Local energies for the spin-1 XXZ model on a bow tie

The bonds ⟨ij⟩ are 1–2, 1–3, 2–3, 3–4, 3–5, 4–5. H = Σ J [Δ SᵢᶻSⱼᶻ − SᵢˣSⱼˣ − SᵢʸSⱼʸ], in the sector whose total Sᶻ is N below its maximum. Enclose the lowest eigenvalue E₀ for
  (a) N = 5; J = 2; Δ = 4
  (b) N = 5; J = 2; Δ = 1/2
  (c) N = 5; J = 2; Δ = 1

Bounds are rounded outwards (lower ones down, upper ones up). Percentages come from the rounded numbers as printed.

(a) Label each site by its number m of steps down from Sᶻ = 1, and write each coefficient as ψ times the root of the product of the binomial coefficients C(2, m). No off-diagonal element is positive, so by Perron–Frobenius some ground state is nonnegative and has every symmetry. Up to the site permutations (1 4 2 5) and (1 2), and flipping all spins, the amplitudes (with their weights) are ψ₁ on 22100 (4), ψ₂ on 22010 (16), ψ₃ on 21110 (64), ψ₄ on 21020 (32), ψ₅ on 21011 (64), ψ₆ on 20120 (8), ψ₇ on 20111 (32), ψ₈ on 11111 (32). The weight w counts the configurations that share an amplitude, times that product. H is symmetric for the squared norm Σ wψ², and ⟨H⟩ = Σ wψ(Hψ)/Σ wψ². On the amplitudes, H acts as
  (Hψ)₁ = 16ψ₁ − 8ψ₂
  (Hψ)₂ = −2ψ₁ − 2ψ₂ − 8ψ₃
  (Hψ)₃ = −2ψ₂ − 4ψ₃ − 2ψ₄ − 4ψ₅
  (Hψ)₄ = −4ψ₃ − 18ψ₄ − 4ψ₅ − 2ψ₆ − 4ψ₇
  (Hψ)₅ = −4ψ₃ − 2ψ₄ − 10ψ₅ − 2ψ₇ − 4ψ₈
  (Hψ)₆ = −8ψ₄ − 16ψ₆ − 8ψ₇
  (Hψ)₇ = −4ψ₄ − 4ψ₅ − 2ψ₆ − 8ψ₇ − 4ψ₈
  (Hψ)₈ = −8ψ₅ − 4ψ₇
The row sums are 8, −12, −12, −32, −22, −32, −22, −12, so E₀ ≥ −32 (Gershgorin).

For any positive ψ, the lowest level is a weighted average of the entry-by-entry ratios Hψ/ψ, as the overlap of ψ with that nonnegative ground state shows. So the least ratio is a lower bound (Barta), while ⟨H⟩ is an upper bound. ψ = (1, 1, 1, 5, 2, 6, 3, 2) gives Hψ = (8, −12, −24, −126, −48, −160, −72, −28), with ratios of about 8, −12, −24, −25.2, −24, −26.67, −24, −14. The least gives E₀ ≥ −80/3 ≥ −26.6667, and ⟨H⟩ = (32 − 192 − 1536 − 20160 − 6144 − 7680 − 6912 − 1792)/(4 + 16 + 64 + 800 + 256 + 288 + 288 + 128) ≤ −24.0694.

ψ = (1, 1, 2, 11, 4, 15, 6, 3) gives Hψ = (8, −20, −48, −276, −94, −376, −150, −56), with ratios of about 8, −20, −24, −25.09, −23.5, −25.07, −25, −18.67. The least gives E₀ ≥ −276/11 ≥ −25.0910, and ⟨H⟩ = (32 − 320 − 6144 − 97152 − 24064 − 45120 − 28800 − 5376)/(4 + 16 + 256 + 3872 + 1024 + 1800 + 1152 + 288) ≤ −24.6010.

Hence −25.0910 ≤ E₀ ≤ −24.6010, a gap of 5.7% of the trial energy's depth below the best unsymmetrized configuration (at −16). Numerically (uncertified) E₀ ≈ −24.7162, so the lower bound has 76% of the slack.

(b) Now
  (Hψ)₁ = 2ψ₁ − 8ψ₂
  (Hψ)₂ = −2ψ₁ − 2ψ₂ − 8ψ₃
  (Hψ)₃ = −2ψ₂ − 4ψ₃ − 2ψ₄ − 4ψ₅
  (Hψ)₄ = −4ψ₃ − 4ψ₄ − 4ψ₅ − 2ψ₆ − 4ψ₇
  (Hψ)₅ = −4ψ₃ − 2ψ₄ − 3ψ₅ − 2ψ₇ − 4ψ₈
  (Hψ)₆ = −8ψ₄ − 2ψ₆ − 8ψ₇
  (Hψ)₇ = −4ψ₄ − 4ψ₅ − 2ψ₆ − ψ₇ − 4ψ₈
  (Hψ)₈ = −8ψ₅ − 4ψ₇
The row sums are −6, −12, −12, −18, −15, −18, −15, −12, so E₀ ≥ −18.

ψ = (1, 2, 2, 4, 3, 5, 4, 3) gives Hψ = (−14, −22, −32, −62, −45, −74, −54, −40), with ratios of about −14, −11, −16, −15.5, −15, −14.8, −13.5, −13.33. The least gives E₀ ≥ −16, and ⟨H⟩ = (−56 − 704 − 4096 − 7936 − 8640 − 2960 − 6912 − 3840)/(4 + 64 + 256 + 512 + 576 + 200 + 512 + 288) = −8786/603 ≤ −14.5704.

ψ = (3, 6, 8, 15, 11, 18, 13, 10) gives Hψ = (−42, −82, −118, −224, −161, −260, −193, −140), with ratios of about −14, −13.67, −14.75, −14.93, −14.64, −14.44, −14.85, −14. The least gives E₀ ≥ −224/15 ≥ −14.9334, and ⟨H⟩ = (−504 − 7872 − 60416 − 107520 − 113344 − 37440 − 80288 − 44800)/(36 + 576 + 4096 + 7200 + 7744 + 2592 + 5408 + 3200) ≤ −14.6565.

Hence −14.9334 ≤ E₀ ≤ −14.6565, a gap of 2.2% of the trial energy's depth below the best unsymmetrized configuration (at −2). Numerically E₀ ≈ −14.6635, so the lower bound has 97% of the slack.

(c) Now
  (Hψ)₁ = 4ψ₁ − 8ψ₂
  (Hψ)₂ = −2ψ₁ − 2ψ₂ − 8ψ₃
  (Hψ)₃ = −2ψ₂ − 4ψ₃ − 2ψ₄ − 4ψ₅
  (Hψ)₄ = −4ψ₃ − 6ψ₄ − 4ψ₅ − 2ψ₆ − 4ψ₇
  (Hψ)₅ = −4ψ₃ − 2ψ₄ − 4ψ₅ − 2ψ₇ − 4ψ₈
  (Hψ)₆ = −8ψ₄ − 4ψ₆ − 8ψ₇
  (Hψ)₇ = −4ψ₄ − 4ψ₅ − 2ψ₆ − 2ψ₇ − 4ψ₈
  (Hψ)₈ = −8ψ₅ − 4ψ₇
The row sums are −4, −12, −12, −20, −16, −20, −16, −12, so E₀ ≥ −20.

ψ = (1, 2, 2, 5, 3, 6, 4, 3) gives Hψ = (−12, −22, −34, −78, −50, −96, −64, −40), with ratios of about −12, −11, −17, −15.6, −16.67, −16, −16, −13.33. The least gives E₀ ≥ −17, and ⟨H⟩ = (−48 − 704 − 4352 − 12480 − 9600 − 4608 − 8192 − 3840)/(4 + 64 + 256 + 800 + 576 + 288 + 512 + 288) ≤ −15.7187.

ψ = (2, 5, 7, 15, 10, 18, 12, 8) gives Hψ = (−32, −70, −108, −242, −154, −288, −192, −128), with ratios of about −16, −14, −15.43, −16.13, −15.4, −16, −16, −16. The least gives E₀ ≥ −242/15 ≥ −16.1334, and ⟨H⟩ = (−256 − 5600 − 48384 − 116160 − 98560 − 41472 − 73728 − 32768)/(16 + 400 + 3136 + 7200 + 6400 + 2592 + 4608 + 2048) = −4343/275 ≤ −15.7927.

Hence −16.1334 ≤ E₀ ≤ −15.7927, a gap of 2.9% of the trial energy's depth below the best unsymmetrized configuration (at −4). Numerically E₀ ≈ −15.8088, so the lower bound has 95% of the slack.